Exact dimer ground states of a spin-½ chain with two dimers per cell

Each cell n ∈ ℤ has spins aₙ, bₙ, cₙ and dₙ of length ½ (ħ = 1), in that order. With Tₙ = aₙ + bₙ and Uₙ = cₙ + dₙ,

H = D + λV, D = Σₙ [0.5 Tₙ² + 0.5 Uₙ²], V = Σₙ [dₙ·Tₙ₊₁ − cₙ·Tₙ].

Singlets on these dimers have energy 0. Bracket the range −λ₋ ≤ λ ≤ λ₊ in which no state is lower.

Bounds are rounded outwards (lower ones down, upper ones up). Percentages come from the printed bounds.

If C is a spin, or a sum of spins, outside a dimer of total spin T, and has length at most ℓ, then −r T²/2 ≤ C·T ≤ ℓ T²/2, with r = 1 for ℓ = ½ and ℓ + 1 otherwise, the triplet being the worst case. H ≥ 0 as long as each dimer's term in D pays for its terms in λV.

For λ > 0, the terms of V, grouped by dimer, obey dₙ₋₁·Tₙ − cₙ·Tₙ ≥ −(1 + 1/2) Tₙ²/2, so λ₊ ≥ 2/3. H is also the sum of the translates of

0.5 T₂² + 0.5 U₁² + λ[d₁·T₂ − c₂·T₂],

which on c₁…c₂ first turns negative at |λ| = 1.3923 for total spin ½ and 1.0379 for 3/2 (and no sooner for any other), so λ₊ ≥ 1.037.

Any state with ⟨λV⟩ < 0 wins once |λ| > ⟨D⟩/|⟨V⟩|. Trial states that gained little or nothing are left out. As a product state that repeats every cell, couple a₂ + b₂ (spin 1) with d₁ to total spin ½, pointing up, so that, for example, ⟨d₁·a₂⟩ = −1/2, ⟨aᶻ₂⟩ = 1/3 and ⟨dᶻ₁⟩ = −1/6; point c₁ up. Per cell this has ⟨D⟩ = 5/3 and ⟨V⟩ = −4/3, so λ₊ ≤ 5/4. The best state of a finite run, with singlets elsewhere, gives λ₊ ≤ 1.2055 on c₁…d₂ (total spin 1) and 1.1377 on c₁…d₃ (2). Matrix-product states of bond dimension χ give λ₊ ≤ 1.4472/1.3436 ≤ 1.0772 (χ = 4) and 1.4019/1.3063 ≤ 1.0732 (χ = 8). Sharing each term among its copies in a cluster, equally or optimally, gives these lower bounds on λ₊:

best cluster tried of each length | equal shares | optimized | short of 1.0732 by | time
c₁…c₂ | 1.037 | 1.037 | 3.4% | 0.02 s
c₁…d₂ | 0.985 | 1.038 | 3.3% | 0.03 s
a₁…c₂ | 0.778 | 1.047 | 2.4% | 0.03 s
c₁…b₃ | 0.893 | 1.059 | 1.3% | 0.04 s
c₁…c₃ | 1.037 | 1.062 | 1.0% | 0.06 s
c₁…d₃ | 1.014 | 1.062 | 1.0% | 0.2 s
a₁…c₃ | 0.880 | 1.062 | 1.0% | 0.7 s
c₁…b₄ | 0.971 | 1.0671 | 0.57% | 3 s

So 1.0671 ≤ λ₊ ≤ 1.0732. The lower bound comes from the row c₁…b₄, and the upper from the state with χ = 8, by separate certificates that are not printed.

For λ < 0, the terms of −V, grouped by dimer, obey cₙ·Tₙ − dₙ₋₁·Tₙ ≥ −(1 + 1/2) Tₙ²/2, so λ₋ ≥ 2/3. H is also the sum of the translates of

0.5 T₂² + 0.5 U₂² + λ[d₁·T₂ − c₂·T₂],

which on d₁…d₂ first turns negative at |λ| = 1.3923 for total spin ½ and 1.0379 for 3/2 (and no sooner for any other), so λ₋ ≥ 1.037.

As a product state that repeats every cell, couple a₁ + b₁ (spin 1) with c₁ to total spin ½, pointing up, so that, for example, ⟨a₁·c₁⟩ = −1/2, ⟨aᶻ₁⟩ = 1/3 and ⟨cᶻ₁⟩ = −1/6; point d₁ up. Per cell this has ⟨D⟩ = 5/3 and ⟨V⟩ = 4/3, so λ₋ ≤ 5/4. Finite runs give λ₋ ≤ 1.2055 on c₁…d₂ (total spin 1) and 1.1377 on c₁…d₃ (2). Matrix-product states give λ₋ ≤ 1.4472/1.3436 ≤ 1.0772 (χ = 4) and 1.4019/1.3063 ≤ 1.0732 (χ = 8). Clusters give these lower bounds on λ₋:

best cluster tried of each length | equal shares | optimized | short of 1.0732 by | time
d₁…d₂ | 1.037 | 1.037 | 3.4% | 0.02 s
c₁…d₂ | 0.985 | 1.038 | 3.3% | 0.03 s
d₁…b₃ | 0.778 | 1.047 | 2.4% | 0.03 s
a₁…d₂ | 0.893 | 1.059 | 1.3% | 0.05 s
d₁…d₃ | 1.037 | 1.062 | 1.0% | 0.08 s
c₁…d₃ | 1.014 | 1.062 | 1.0% | 0.2 s
d₁…b₄ | 0.880 | 1.062 | 1.0% | 0.7 s
a₁…d₃ | 0.971 | 1.0671 | 0.57% | 3 s

So 1.0671 ≤ λ₋ ≤ 1.0732. The lower bound comes from the row a₁…d₃, and the upper from the state with χ = 8, by separate certificates that are not printed.